Which operators carry a lower bound: the π electrons of the radical anion of crotonaldehyde

C₄H₆O⁻, the radical anion of crotonaldehyde (SMILES C/C=C/C=O, with its heavy atoms numbered from the left). Bond lengths in Å: C2–C3, C3–C4 1.39; C4–O 1.27. We keep 5 electrons in 4 delocalized ROHF/6-31G orbitals of the doublet, named by their main parts, and freeze the other 34. Filled in the mean field: 1 = p(C3) + p(C4) + p(O), 2 = p(C2) + p(C3) − p(O). Half filled: 3 = p(C2) − p(C3) − p(C4) + p(O). Empty: 4 = p(C2) − p(C3) + p(C4) − p(O).

Let a_p and b_p remove an up and a down electron from orbital p, and E_pq = a_p†a_q + b_p†b_q. Then H = Σ h_pq E_pq + ½ Σ (pq|rs) (E_pq E_rs − δ_qr E_ps) is defined by these rounded integrals, with h_pq = h_qp and (pq|rs) = (qp|rs) = (rs|pq). Any others are set to zero. That can drop small repulsion integrals. With that and the rounding, this H is only a model of the active space. Energies are in millihartree.
h11 = −1532, h22 = −1334, h33 = −1089, h44 = −1066, h12 = 54, h13 = 30, h14 = 11, h23 = 94, h24 = 19, h34 = 94
(11|11) = 433, (11|22) = 331, (11|33) = 294, (11|44) = 387, (22|22) = 358, (22|33) = 325, (22|44) = 347, (33|33) = 344, (33|44) = 329, (44|44) = 442
(12|12) = 116, (13|13) = 58, (14|14) = 75, (23|23) = 92, (24|24) = 69, (34|34) = 89
(11|12) = −85, (11|13) = 2, (11|14) = −7, (11|23) = −83, (11|24) = 21, (11|34) = −82, (22|12) = 7, (22|13) = 12, (22|14) = −37, (22|23) = −11, (22|24) = −14, (22|34) = 20, (33|12) = 28, (33|13) = 2, (33|14) = 10, (33|23) = 37, (33|24) = 5, (33|34) = 28, (44|12) = 9, (44|13) = −47, (44|14) = 21, (44|23) = −45, (44|24) = −39, (44|34) = −34
(12|13) = −46, (12|14) = 21, (12|23) = 58, (12|24) = −63, (12|34) = 74, (13|14) = −39, (13|23) = 8, (13|24) = 44, (13|34) = 7, (14|23) = 28, (14|24) = 3, (14|34) = −25, (23|24) = 10, (23|34) = 59, (24|34) = −30

E₀ is the lowest energy of this finite-basis H for N↑ = 3 up and N↓ = 2 down electrons. Write u_p = a_p†a_p and d_p = b_p†b_p for the occupations. ⟨H⟩ is linear in the moments, the expectation values of normal-ordered products, which make up the reduced density matrices (RDMs). As H is real, we can take the state to be real, so that a product and its adjoint have the same moment. Minimizing ⟨H⟩ over all values of the moments that meet a chosen set of necessary conditions is a semidefinite program, and gives a lower bound (the variational 2-RDM method, or bootstrap).

The N-representability conditions that we impose are:
- Sum rules: ⟨(N↑ − 3)X⟩ = ⟨(N↓ − 2)X⟩ = 0, where X is 1, a_p†a_q or b_p†b_q.
- Box bounds: a product of occupations has a moment between 0 and 1, and any other moment is within ±0.5.
- ⟨A†A⟩ ≥ 0 for each single operator A that is a product of one or two creators or annihilators.
- The square O†O has ⟨O†O⟩ ≥ 0 for every real combination O of the operators in a chosen basis, so that their moment matrix ⟨A†B⟩ is positive semidefinite. It has a block for each way of changing N↑ and N↓: a†a (with b†b and 1), a†b, b†a, aa, ba, bb, a†a†, a†b†, b†b†, a, b, a† and b†. Complete blocks give the P (pair), Q (hole pair) and G (particle–hole) conditions.

This H is small enough to diagonalize, so we do that first. To make a trial state, we take the main kets of the exact lowest state, and optimize and round their amplitudes. This trial state, which we don't normalize, gives an upper bound. In its kets, pq creates the singlet pair a_p†b_q† + a_q†b_p†, pp creates a_p†b_p†, and a lone p creates a_p†.
ψ = 200|11 22 3⟩ − 17|11 44 3⟩ + 13|11 34 2⟩ − 13|22 44 3⟩ − 10|11 22 4⟩ − 9|11 23 4⟩ − 8|12 33 4⟩ + 8|22 33 1⟩ − 6|11 44 2⟩ − 6|22 33 4⟩ − 6|22 44 1⟩ + 5|11 33 4⟩ − 4|13 22 4⟩ + 2|12 44 3⟩
Its energy is U ≈ −3877.432, and its correlation energy, counted from its first ket, is 27. The orbitals hold 1.98, 1.96, 1.00 and 0.05 electrons, each rounded separately. By the gap we mean U minus the lower bound, and by a gain or loss a rise or fall of the lower bound. We also use E₀ to judge our progress and decide when to stop.

We start with all 137 operators in the basis. The bound is then −3877.718, and the gap is 0.286. Adding the T1 and T2 conditions as well, ⟨O†O + OO†⟩ ≥ 0 for every cubic O, would leave 0.278. The question is which of our operators the bound needs, if we let the gap grow to a limit of about 1.9. Choices are made before rounding, and ties or very near ties are broken arbitrarily. Gains, losses and computed bounds follow from the rounded gaps, so a very small gain or loss shows as zero. Moments, matrix entries, weights and other diagnostics are each rounded from unrounded values, so they can disagree in the last digits, or show as zero when small. Numbers are computed in floating point unless they are called proved. Proved bounds are rounded outwards, and the windows between them come from the printed numbers, as do percentages. By the minimizer we mean the optimal moments, taken near their analytic centre if they aren't unique.

Leaving aside the smallest blocks:
block | operators | gap without it | gap with no other block
a†a | 33 | 4.19 | 16.22
a†b | 16 | 0.779 | 755
b†a | 16 | 0.286 | 2096
aa | 6 | 0.286 | 4774
ba | 16 | 0.286 | 1447
bb | 6 | 0.286 | 4699
a†a† | 6 | 0.290 | 4838
a†b† | 16 | 8.76 | 661
b†b† | 6 | 0.286 | 4699

The dual solution is a certificate: it writes ⟨H⟩ as the bound plus nonnegative terms, such as weighted squares. A term's slack is its value in ψ, so the slacks add up to the gap and show where the bound, or ψ, falls short. In a tight certificate, an operator's square can therefore have a large weight only if the operator nearly annihilates ψ. A certificate's split into squares isn't unique, so squares that we quote in different places can come from different splits.

These are some of the certificate's main squares:
weight | operator | slack
485 | a1†b1† + 0.47 a2†b2† − 0.29 a2†b1† − 0.24 a1†b2† + … | 0.008
234 | a2†b2† + 0.57 a2†b1† + 0.51 a1†b2† + 0.39 a3†b2† + … | 0.012
206 | a2†b4 + 0.26 a1†b2 + 0.25 a4†b4 + 0.24 a2†b1 + … | 0.007
143 | a3†b2† + 0.66 a4†b1† + 0.56 a3†b3† + 0.52 a2†b3† + … | 0.029
138 | b1†b4 − 0.57 a3†a4 − 0.41 b2†b3 + 0.31 b2†b4 + … | 0.046
113 | u2 + 0.69 a1†a2 + 0.68 u3 − 1.09 + … | 0.031
Since a1†b1† puts an electron into the nearly full orbital 1, it nearly annihilates ψ, and its square averages to only 0.0049 there.
Since a2†b2† puts an electron into the nearly full orbital 2, it nearly annihilates ψ, and its square averages to only 0.0075 there.
To see why u2 and the constant go together, note that u2|11 22 3⟩ = |11 22 3⟩. So this ket of ψ is annihilated by u2 − 1. Its square averages to 0.011 in ψ, against 1.0 for u2 alone.

We first remove the whole of blocks b†a, aa, ba, bb, a†a†, a, b, a† and b†, which leaves a gap of 0.290. We then try removing each operator in turn, and drop u1, a1†a3, d1, b1†b3, a1†b3 and a3†b2, which add little. That leaves a gap of 0.296. From here we remove one operator at a time. Removing an operator is like adding an infinite ε to its diagonal entry in the moment matrix. As ε grows, the bound falls at the rate Z, the operator's diagonal entry in the certificate's Gram matrix. But Z shrinks as other operators take over, at first over the range r = −Z/(dZ/dε). So Zr is a rough guide to the loss. It is usually too low, and far too low if the others can't take over fully. One extra solve gives Z and r for every operator, from the interior-point solver's Hessian on the central path at a barrier weight of gap/200. The first time, we try every removal by solving again. After that we try the four with the least Zr, five at random, and those that lost least when last tried. We take the one that loses least, and the tables show it with a random sample of the others that we tried.

Next we remove b3†b4†, which leaves a gap of 0.300.

With 64 operators left, the gap is 0.300. We try 11 removals, and show 8.
operator | Z | r | Zr | loss
a1†a2 | 34 | 0.0010 | 0.034 | 2.002
a1†b2 | 53 | 0.00020 | 0.011 | 0.008
a2†b2 | 83 | 0.00012 | 0.010 | 0.005
a2†b3 | 51 | 0.000093 | 0.005 | 0.014
a2†b4 | 228 | 0.00019 | 0.043 | 0.183
a2†b4† | 60 | 0.00011 | 0.007 | 0.028
a3†b3† | 119 | 0.00086 | 0.10 | 59.4
a4†b2† | 121 | 0.00070 | 0.085 | 1.222
We remove a2†b2. That makes a2†a4 matter more: its loss rises from 0.015 to 0.044.

Next we remove d3, which leaves a gap of 0.315.

With 62 operators left, the gap is 0.315. We try 10 removals, and show 7.
operator | Z | r | Zr | loss
a3†a1 | 8.7 | 0.0020 | 0.017 | 0.016
u4 | 7.2 | 0.0015 | 0.011 | 0.013
b4†b3 | 14 | 0.0013 | 0.018 | 0.032
d4 | 5.4 | 0.0015 | 0.008 | 0.009
a4†b3 | 34 | 0.00034 | 0.012 | 0.131
a2†b1† | 238 | 0.00038 | 0.090 | 6.03
a4†b1† | 169 | 0.0013 | 0.22 | 1.298
We remove d4. That makes u2 matter more: its loss rises from 0.088 to 0.128.

With 61 operators left, the gap is 0.324. We try 11 removals, and show 7.
operator | Z | r | Zr | loss
a3†a1 | 6.2 | 0.0029 | 0.018 | 0.018
u4 | 4.8 | 0.0027 | 0.013 | 0.020
a3†b3 | 58 | 0.00048 | 0.028 | 0.174
a4†b3 | 28 | 0.00034 | 0.010 | 0.135
a1†b2† | 283 | 0.00094 | 0.27 | 5.14
a3†b1† | 167 | 0.0010 | 0.17 | 5.26
b2†b4† | 2.9 | 0.013 | 0.038 | 0.058
We remove a3†a1. That makes the constant matter more: its loss rises from 0.064 to 0.109.

With 60 operators left, the gap is 0.342. We try 23 removals, and show 9.
operator | Z | r | Zr | loss
u4 | 5.8 | 0.0030 | 0.017 | 0.034
b1†b2 | 22 | 0.0031 | 0.068 | 0.078
b4†b1 | 0.33 | 0.034 | 0.011 | 0.023
a1†b1 | 180 | 0.00063 | 0.11 | 0.062
a1†b2 | 57 | 0.00044 | 0.025 | 0.043
a3†b4 | 254 | 0.0010 | 0.25 | 1.105
a4†b3 | 27 | 0.00036 | 0.010 | 0.131
a2†b2† | 246 | 0.0011 | 0.27 | 3.46
b1†b2† | 14 | 0.0032 | 0.045 | 0.095
We remove b4†b1. That makes a2†a4 matter more: its loss rises from 0.109 to 0.346.

With 59 operators left, the gap is 0.365. We try 25 removals, and show 6.
operator | Z | r | Zr | loss
u4 | 6.9 | 0.0038 | 0.026 | 0.050
a1†b1 | 241 | 0.0030 | 0.72 | 0.421
a1†b2 | 57 | 0.00069 | 0.039 | 0.070
a2†b3 | 35 | 0.00041 | 0.014 | 0.033
a4†b3 | 22 | 0.00077 | 0.017 | 0.185
a2†b4† | 45 | 0.00084 | 0.038 | 0.410
We remove a2†b3.
The new minimizer has ⟨a2†b1†b3a4⟩ = −0.048 (−0.038 in ψ; coefficient 88 in ⟨H⟩, counting every term with this moment) and ⟨u1d4⟩ = 0.0137 (0.0128 in ψ). For A = a1†b4, B = a2†b3, C = a4†b1 and D = a4†b2,
⟨A†A⟩ = ⟨d4⟩ − ⟨u1d4⟩ = 0.0044
⟨A†B⟩ = −⟨a1†b3†b4a2⟩ = 0.00256, ⟨B†B⟩ = ⟨d3⟩ − ⟨u2d3⟩ = 0.0032
⟨A†C⟩ = −⟨a1†b1†b4a4⟩ = 0.0644, ⟨B†C⟩ = −⟨a2†b1†b3a4⟩ = 0.0481, ⟨C†C⟩ = ⟨d1⟩ − ⟨u4d1⟩ = 0.96
⟨A†D⟩ = −⟨a1†b2†b4a4⟩ = 0.010, ⟨B†D⟩ = −⟨a2†b2†b3a4⟩ = 0.026, ⟨C†D⟩ = ⟨b1†b2⟩ − ⟨u4b1†b2⟩ = 0.00, ⟨D†D⟩ = ⟨d2⟩ − ⟨u4d2⟩ = 0.96
So O = A + 0.9B − 0.1C − 0.04D has ⟨O†O⟩ = −0.0015, against 0.00010 in ψ.

With 58 operators left, the gap is 0.398. We try 16 removals, and show 7.
operator | Z | r | Zr | loss
u2 | 72 | 0.0034 | 0.24 | 0.422
a4†a2 | 0.42 | 0.12 | 0.050 | 0.109
u4 | 6.6 | 0.0043 | 0.028 | 0.049
b2†b3 | 43 | 0.0047 | 0.20 | 0.441
a2†b3† | 83 | 0.0015 | 0.12 | 16.20
a3†b4† | 42 | 0.0021 | 0.088 | 44.2
b1†b2† | 14 | 0.0046 | 0.064 | 0.120
We remove u4. That makes d2 matter more: its loss rises from 0.132 to 0.184.

With 57 operators left, the gap is 0.447. We try 11 removals, and show 6.
operator | Z | r | Zr | loss
a1†a2 | 36 | 0.0056 | 0.20 | 3.09
a4†a1 | 0.20 | 0.27 | 0.054 | 0.096
b1†b2 | 16 | 0.0040 | 0.064 | 0.096
a2†b1 | 40 | 0.0032 | 0.13 | 0.212
a2†b4 | 189 | 0.0021 | 0.40 | 1.831
a3†b3 | 40 | 0.0011 | 0.044 | 0.496
We remove a4†a1.

With 56 operators left, the gap is 0.543. We try 12 removals, and show 9.
operator | Z | r | Zr | loss
a4†a2 | 0.32 | 0.18 | 0.058 | 0.115
b1†b2 | 12 | 0.0051 | 0.061 | 0.099
b1†b4 | 66 | 0.013 | 0.86 | 1.634
a1†b2 | 39 | 0.0014 | 0.055 | 0.115
a3†b3 | 35 | 0.0016 | 0.056 | 0.526
a4†b2 | 4.7 | 0.26 | 1.2 | 1.367
a2†b3† | 88 | 0.0028 | 0.25 | 17.72
a3†b1† | 199 | 0.0056 | 1.1 | 50.9
b2†b4† | 6.2 | 0.024 | 0.15 | 0.233
We remove b1†b2.

With 55 operators left, the gap is 0.642. We try 10 removals, and show 7.
operator | Z | r | Zr | loss
a4†a3 | 1.6 | 0.38 | 0.61 | 0.871
b2†b4 | 56 | 0.0081 | 0.45 | 0.624
a1†b2 | 49 | 0.0010 | 0.049 | 0.106
a3†b1 | 14 | 0.0026 | 0.036 | 0.078
a3†b3 | 42 | 0.0012 | 0.050 | 0.507
a4†b1 | 2.5 | 0.24 | 0.60 | 0.448
a4†b3 | 14 | 0.0014 | 0.020 | 0.265
We remove a3†b1.
The new minimizer has this moment matrix. For A = a1†b1, B = a3†b1, C = a1†b2 and D = a4†b1,
⟨A†A⟩ = ⟨d1⟩ − ⟨u1d1⟩ = 0.00152
⟨A†B⟩ = −⟨d1a1†a3⟩ = 0.00281, ⟨B†B⟩ = ⟨d1⟩ − ⟨u3d1⟩ = 0.0161
⟨A†C⟩ = ⟨b1†b2⟩ − ⟨u1b1†b2⟩ = 0.00028, ⟨B†C⟩ = −⟨a1†b1†b2a3⟩ = 0.0058, ⟨C†C⟩ = ⟨d2⟩ − ⟨u1d2⟩ = 0.0060
⟨A†D⟩ = −⟨d1a1†a4⟩ = −0.0216, ⟨B†D⟩ = −⟨d1a3†a4⟩ = 0.050, ⟨C†D⟩ = −⟨a1†b1†b2a4⟩ = 0.005, ⟨D†D⟩ = ⟨d1⟩ − ⟨u4d1⟩ = 0.96
So O = A − 0.4B + 0.3C + 0.04D has ⟨O†O⟩ = −0.00051, against 0.000059 in ψ.

With 54 operators left, the gap is 0.720. We try 13 removals, and show 7.
operator | Z | r | Zr | loss
1 | 16 | 0.0045 | 0.072 | 0.131
u3 | 6.7 | 0.0061 | 0.041 | 0.107
a4†a2 | 0.36 | 0.23 | 0.083 | 0.162
b2†b1 | 11 | 0.016 | 0.18 | 0.310
b3†b4 | 31 | 0.010 | 0.31 | 3.22
a3†b3 | 42 | 0.0017 | 0.071 | 0.529
b1†b2† | 10 | 0.013 | 0.13 | 0.286
We remove u3.

With 53 operators left, the gap is 0.827. We try 11 removals, and show 6.
operator | Z | r | Zr | loss
1 | 4.6 | 0.0071 | 0.033 | 0.055
a3†a2 | 7.1 | 0.011 | 0.078 | 16.01
a3†a4 | 88 | 0.0073 | 0.64 | 23.26
a4†a2 | 0.41 | 0.25 | 0.10 | 0.209
d2 | 4.4 | 0.015 | 0.066 | 0.125
a4†b2 | 4.9 | 0.26 | 1.3 | 2.28
We remove the constant. That makes d2 matter more: its loss rises from 0.125 to 0.210.

With 52 operators left, the gap is 0.882. We try 12 removals, and show 6.
operator | Z | r | Zr | loss
a3†a2 | 7.5 | 0.0090 | 0.068 | 16.03
a4†a2 | 0.35 | 0.28 | 0.10 | 0.200
d2 | 6.1 | 0.018 | 0.11 | 0.210
a2†b1 | 46 | 0.0058 | 0.27 | 0.450
a3†b3 | 42 | 0.0023 | 0.10 | 0.893
a4†b3 | 18 | 0.0012 | 0.022 | 0.252
We remove a4†a2.
The new minimizer has ⟨b1†b2†b4b3⟩ = −0.033 (0.000 in ψ; coefficient 32 in ⟨H⟩) and ⟨d2d4⟩ = 0.0073 (0.0050 in ψ). For A = b2†b4, B = a4†a2, C = d2 and D = b3†b1,
⟨A†A⟩ = ⟨d4⟩ − ⟨d2d4⟩ = 0.01092
⟨A†B⟩ = ⟨a2†b2†b4a4⟩ = −0.0835, ⟨B†B⟩ = ⟨u2⟩ − ⟨u2u4⟩ = 0.96
⟨A†C⟩ = ⟨b2†b4⟩ = −0.0626, ⟨B†C⟩ = ⟨d2a2†a4⟩ = 0.046, ⟨C†C⟩ = ⟨d2⟩ = 0.97
⟨A†D⟩ = ⟨b1†b2†b4b3⟩ = −0.033, ⟨B†D⟩ = ⟨a2†b3†b1a4⟩ = 0.00, ⟨C†D⟩ = ⟨d2b1†b3⟩ = −0.05, ⟨D†D⟩ = ⟨d1⟩ − ⟨d1d3⟩ = 0.97
So O = A + 0.08B + 0.06C + 0.04D has ⟨O†O⟩ = −0.0012, against 0.0023 in ψ.

With 51 operators left, the gap is 1.082. We try 13 removals, and show 7.
operator | Z | r | Zr | loss
a3†a2 | 8.7 | 0.010 | 0.087 | 16.10
b4†b2 | 1.3 | 0.27 | 0.35 | 0.604
a1†b4 | 297 | 0.0069 | 2.0 | 1.526
a3†b3 | 34 | 0.0029 | 0.10 | 0.886
a4†b3 | 19 | 0.0015 | 0.029 | 0.296
a1†b4† | 142 | 0.0058 | 0.82 | 8.62
b2†b4† | 4.8 | 0.023 | 0.11 | 0.205
We remove b2†b4†. That makes d2 matter more: its loss rises from 0.229 to 0.536.
The new minimizer has ⟨b2†b4⟩ = −0.062 (−0.068 in ψ; coefficient 38 in ⟨H⟩) and ⟨d1d4⟩ = 0.007 (0.012 in ψ). For A = b1†b4†, B = b1†b2†, C = b1†b3† and D = b2†b4†,
⟨A†A⟩ = 1 − ⟨d1⟩ − ⟨d4⟩ + ⟨d1d4⟩ = 0.0025
⟨A†B⟩ = −⟨b2†b4⟩ + ⟨d1b2†b4⟩ = −0.0010, ⟨B†B⟩ = 1 − ⟨d1⟩ − ⟨d2⟩ + ⟨d1d2⟩ = 0.005
⟨A†C⟩ = −⟨b3†b4⟩ + ⟨d1b3†b4⟩ = 0.0027, ⟨B†C⟩ = −⟨b2†b3⟩ + ⟨d1b2†b3⟩ = 0.0021, ⟨C†C⟩ = 1 − ⟨d1⟩ − ⟨d3⟩ + ⟨d1d3⟩ = 0.007
⟨A†D⟩ = −⟨b1†b2⟩ + ⟨d4b1†b2⟩ = 0.0059, ⟨B†D⟩ = ⟨b1†b4⟩ − ⟨d2b1†b4⟩ = 0.0040, ⟨C†D⟩ = ⟨b1†b3†b4b2⟩ = −0.0031, ⟨D†D⟩ = 1 − ⟨d2⟩ − ⟨d4⟩ + ⟨d2d4⟩ = 0.017
So O = A + 0.6B − 0.6C − 0.5D has ⟨O†O⟩ = −0.0050, against 0.0054 in ψ.

With 50 operators left, the gap is 1.287. We try 10 removals, and show 8.
operator | Z | r | Zr | loss
a2†a3 | 28 | 0.0066 | 0.18 | 0.390
a3†a2 | 12 | 0.0094 | 0.11 | 16.11
b2†b1 | 7.5 | 0.014 | 0.11 | 0.198
a3†b3 | 37 | 0.0017 | 0.063 | 0.747
a4†b2 | 4.9 | 0.23 | 1.1 | 2.65
a3†b1† | 197 | 0.0056 | 1.1 | 105.1
a4†b1† | 179 | 0.0092 | 1.6 | 74.0
b1†b2† | 7.1 | 0.0095 | 0.067 | 0.202
We remove b2†b1.

With 49 operators left, the gap is 1.485. We try 11 removals, and show 9.
operator | Z | r | Zr | loss
a2†a3 | 20 | 0.0054 | 0.11 | 0.368
b4†b2 | 1.3 | 0.28 | 0.36 | 0.602
a1†b2 | 41 | 0.0046 | 0.19 | 0.278
a3†b3 | 38 | 0.0015 | 0.057 | 0.791
a4†b1 | 2.7 | 0.55 | 1.5 | 1.178
a4†b2 | 4.8 | 0.20 | 1.0 | 2.59
a4†b3 | 34 | 0.0013 | 0.044 | 0.314
b1†b2† | 10 | 0.0086 | 0.086 | 0.246
b1†b4† | 105 | 0.018 | 1.9 | 31.3
We remove b1†b2†.
The new minimizer has ⟨b2†b4⟩ = −0.063 (−0.068 in ψ; coefficient 38 in ⟨H⟩) and ⟨d1b2†b4⟩ = −0.072 (−0.068 in ψ; coefficient 0 in ⟨H⟩). For A = b1†b2† and B = b1†b4†,
⟨A†A⟩ = 1 − ⟨d1⟩ − ⟨d2⟩ + ⟨d1d2⟩ = 0.003
⟨A†B⟩ = −⟨b2†b4⟩ + ⟨d1b2†b4⟩ = −0.0089, ⟨B†B⟩ = 1 − ⟨d1⟩ − ⟨d4⟩ + ⟨d1d4⟩ = 0.003
So O = A + B has ⟨O†O⟩ = −0.012, against 0.0043 in ψ.

Every removal that we try now would take the gap past our limit, so we stop. A check of all the removals shows that the cheapest, of a4†b3, would raise it to 2.015. We end with these 48 operators, for which the bound is −3879.163 and the gap is 1.731:
Complete blocks: a†b†
Block a†a: all but the constant, u1, a1†a3, a3†a1, u3, a4†a1, a4†a2, u4, d1, b1†b2, b1†b3, b2†b1, d3, b4†b1 and d4
Block a†b: all but a1†b3, a2†b2, a2†b3, a3†b1 and a3†b2
Block b†b†: b1†b3†, b1†b4†, b2†b3†

Losses don't add. Two operators that can stand in for each other lose more together than the sum, and two that need each other lose less. We try a random 40 of the 893 pairs that share an orbital or a block. These are the three that lose most relative to the sum, the two that lose least, and three more at random:
A | B | without A | without B | without both
u2 | d2 | 4.97 | 6.29 | 6.94
b3†b2 | a3†b4 | 2.05 | 2.23 | 5.82
b3†b4 | a4†b4 | 17.24 | 4.04 | 44.8
b3†b4 | a4†b2† | 17.24 | 159.9 | 181.4
a2†b4 | a4†b4 | 3.91 | 4.04 | 5.27
a3†b3 | a4†b4 | 0.737 | 4.04 | 12.86
a4†b3 | a1†b4† | 0.284 | 8.84 | 56.2
a4†b4 | a1†b4† | 4.04 | 8.84 | 64.1

The sum-of-squares certificate for the conditions that we chose, rounded to rational numbers and verified in exact arithmetic, proves E₀ ≥ −3879.163. These are some of its main squares:
weight | operator | slack
542 | a1†b1† − 0.37 a1†b2† − 0.34 a2†b1† + 0.3 a2†b2† + … | 0.06
305 | a1†b4 − 0.15 a3†b4 + 0.15 a2†b4 − 0.13 a1†b2 + … | 0.06
197 | a2†b2† + 0.41 a1†b2† + 0.4 a3†b2† + 0.26 a3†b3† + … | 0.07
192 | a2†b4 + 0.24 a3†b3 − 0.12 a1†b1 − 0.11 a4†b3 + … | 0.02
176 | a2†a4 + 0.39 b2†b4 − 0.22 a1†a2 − 0.2 b4†b3 + … | 0.35
78 | a3†a4 − 0.72 b1†b4 + 0.52 b2†b3 + 0.51 b3†b4 + … | 0.32

With the trial state, we have proved −3879.163 ≤ E₀ ≤ −3877.432, a window of 1.731, or 6.4% of ψ's correlation energy. Our earlier diagonalization gave E₀ ≈ −3877.710, so the lower bound is off by 1.453 and the upper by 0.278.